Exactly solvable pieces for the spin-3/2 Heisenberg model on a planar tiling (4³; 4⁶), J = (1, 1, 1)

Spins 3/2 sit on an infinite planar tiling with the polygons (4³; 4⁶) around its vertices. Its 2D cell has twelve sites (A1 to A3, B, C1 to C6, D1, D2), and B(1,−1) is B shifted by (1,−1) cells. Each cell's 24 bonds form three symmetry classes:
class 1, J₁ = 1: A1–B, A1–B(1,−1), A2–B, A2–B(0,−1), A3–B, A3–B(1,0) (making a connected net)
class 2, J₂ = 1: A1–C1, A1–C2, A1–C3, A1–C6, A2–C2, A2–C3(−1,0), A2–C4(−1,0), A2–C5, A3–C1(0,1), A3–C4, A3–C5(0,1), A3–C6 (making a connected net)
class 3, J₃ = 1: C1–D1, C2–D1, C3–D2, C4–D2, C5–D1, C6–D2 (making three-arm stars)
H = Σ J Sᵢ·Sⱼ counts each bond once, with ħ = 1. Bound the ground-state energy per site, e.

Decimal bounds are rounded outwards (lower ones down, upper ones up). Gaps and percentages come from the printed numbers.

Let cₖ be the mean of ⟨S·S⟩ over class k. The classes have 1/2, 1 and 1/2 bonds per site, so e = (1/2)c₁ + c₂ + (1/2)c₃. An operator inequality on a small piece, averaged over its symmetry copies, constrains c₁, c₂ and c₃ in any state. Minimizing e under such constraints gives a lower bound. A piece's sites are numbered as listed, and a sum of spins shares its letter with its quantum number.

Single bonds allow −15/4 ≤ c₁, c₂, c₃ ≤ 9/4, so e ≥ −15/2, with the optimum c = (−15/4, −15/4, −15/4).

Stars.
(a) On the three-arm star {D1, C1, C2, C5}, K = S₂+S₃+S₄ and T = S₁+K give S₁·K = (1/2)T(T+1) − (1/2)K(K+1) − 15/8, with minimum −33/4 at (K, T) = (9/2, 3) (next −27/4 at (7/2, 2), then −21/4 at (5/2, 1)). Its three bonds of class 3 give 3c₃ ≥ −33/4, which the last optimum's −45/4 violates.
(b) On the six-arm star {A1, B, C1, C2, C3, C6, B(1,−1)}, K = S₂+…+S₇ and T = S₁+K give S₁·K = (1/2)T(T+1) − (1/2)K(K+1) − 15/8, with minimum −15 at (K, T) = (9, 15/2) (next −27/2 at (8, 13/2), then −12 at (7, 11/2)). Its bonds 1–2, 1–7 (class 1) and 1–3, 1–4, 1–5, 1–6 (class 2) give 2c₁ + 4c₂ ≥ −15, which the last optimum's −45/2 violates.
By (a) and (b), e = (1/6)(3c₃) + (1/4)(2c₁ + 4c₂) ≥ −11/8 − 15/4 = −41/8, now at c = (−5/2, −5/2, −11/4).

Complete multipartite pieces.
(c) On the square {A1, A2, B, C2} (opposite corners first), K = S₁+S₂, L = S₃+S₄ and T = K+L give K·L = (1/2)T(T+1) − (1/2)L(L+1) − (1/2)K(K+1), with minimum −12 at (K, L, T) = (3, 3, 0) (next −11 at (3, 3, 1)). Its bonds 1–3, 2–3 (class 1) and 1–4, 2–4 (class 2) give 2c₁ + 2c₂ ≥ −12, which the last optimum's −10 satisfies.
They gain nothing, as c = (−5/2, −5/2, −11/4) still satisfies both inequalities kept for these pieces. The other is 2c₂ + 2c₃ ≥ −12, from equal weights on the square {A1, D1, C1, C2} (opposite corners first).

Trial states give upper bounds.
Put B, C1, C2, C3, C4, C5 and C6 down and A1, A2, A3, D1 and D2 up in every cell. Then 6 of 6, 12 of 12 and 6 of 6 bonds are antiparallel, so c = (−9/4, −9/4, −9/4) and e ≤ −9/2 = −4.5.
On each antiparallel bond, with i up and j down, now apply exp(−2iθ SˣᵢSʸⱼ), and write s = sin θ, u = cos θ. These gates commute, and a partner of spin S shortens a site's mean spin by u^(2S). Summing 2S over a site's partners gives m = 18 (A1, A2, A3, B) and 9 (C1, C2, C3, C4, C5, C6, D1, D2). With g = uᵐ⁻¹, a gated bond's ⟨S·S⟩ is multiplied by gᵢgⱼ + s(gᵢ + gⱼ):
  c₁ = −(9/4)u³⁴ − (9/2)su¹⁷
  c₂ = −(9/4)u²⁵ − (9/4)su⁸ − (9/4)su¹⁷
  c₃ = −(9/4)u¹⁶ − (9/2)su⁸
At s = 0.08, c ≈ (−2.35822, −2.42235, −2.48822) and e ≤ −4.8455.

Each row keeps the pieces above it, except in the last column. Gaps run from the exact fractions above to the −4.8455 of the gated state, relative to its magnitude.
pieces added | inequalities kept for these pieces (the strongest for each left side) | e ≥ | gap | e ≥ from these and single bonds
single bonds | 6 | −7.5000 | 55% | −7.5000
stars | 9 | −5.1250 | 5.8% | −5.1250
complete multipartite pieces | 2 | −5.1250 | 5.8% | −6.0000
The last column also rests on:
  for complete multipartite pieces, e = (1/4)(2c₁ + 2c₂) + (1/4)(2c₂ + 2c₃) ≥ −3 − 3 = −6
Of the inequalities kept in all rows together, seven aren't printed above, as no bound in the table needs them.

So −5.1250 ≤ e ≤ −4.8455. The gated state leaves slack 0.7853 in (a) and 0.5942 in (b). Multiplied by 1/6 and 1/4, that is 47% and 53% of the gap of 0.2795. With e ≤ −4.8455, single bonds and the lettered inequalities force c₁ ≤ 0.559; c₂ ≤ −1.595; −2.750 ≤ c₃ ≤ −2.191.

Varying J₂ alone also uses:
  4c₂ ≥ −21/2, from equal weights on the four-arm star {A1, C1, C2, C3, C6}
  6c₁ ≥ −15, from equal weights on the six-arm star {B, A1, A2, A3, A2(0,1), A3(−1,0), A1(−1,1)}
The bound is then a broken line:
J₂ | optimal c | e ≥
0 to 1 | (−5/2, −5/2, −11/4) | −21/8 − (5/2)J₂
1 to 2 | (−9/4, −21/8, −11/4) | −5/2 − (21/8)J₂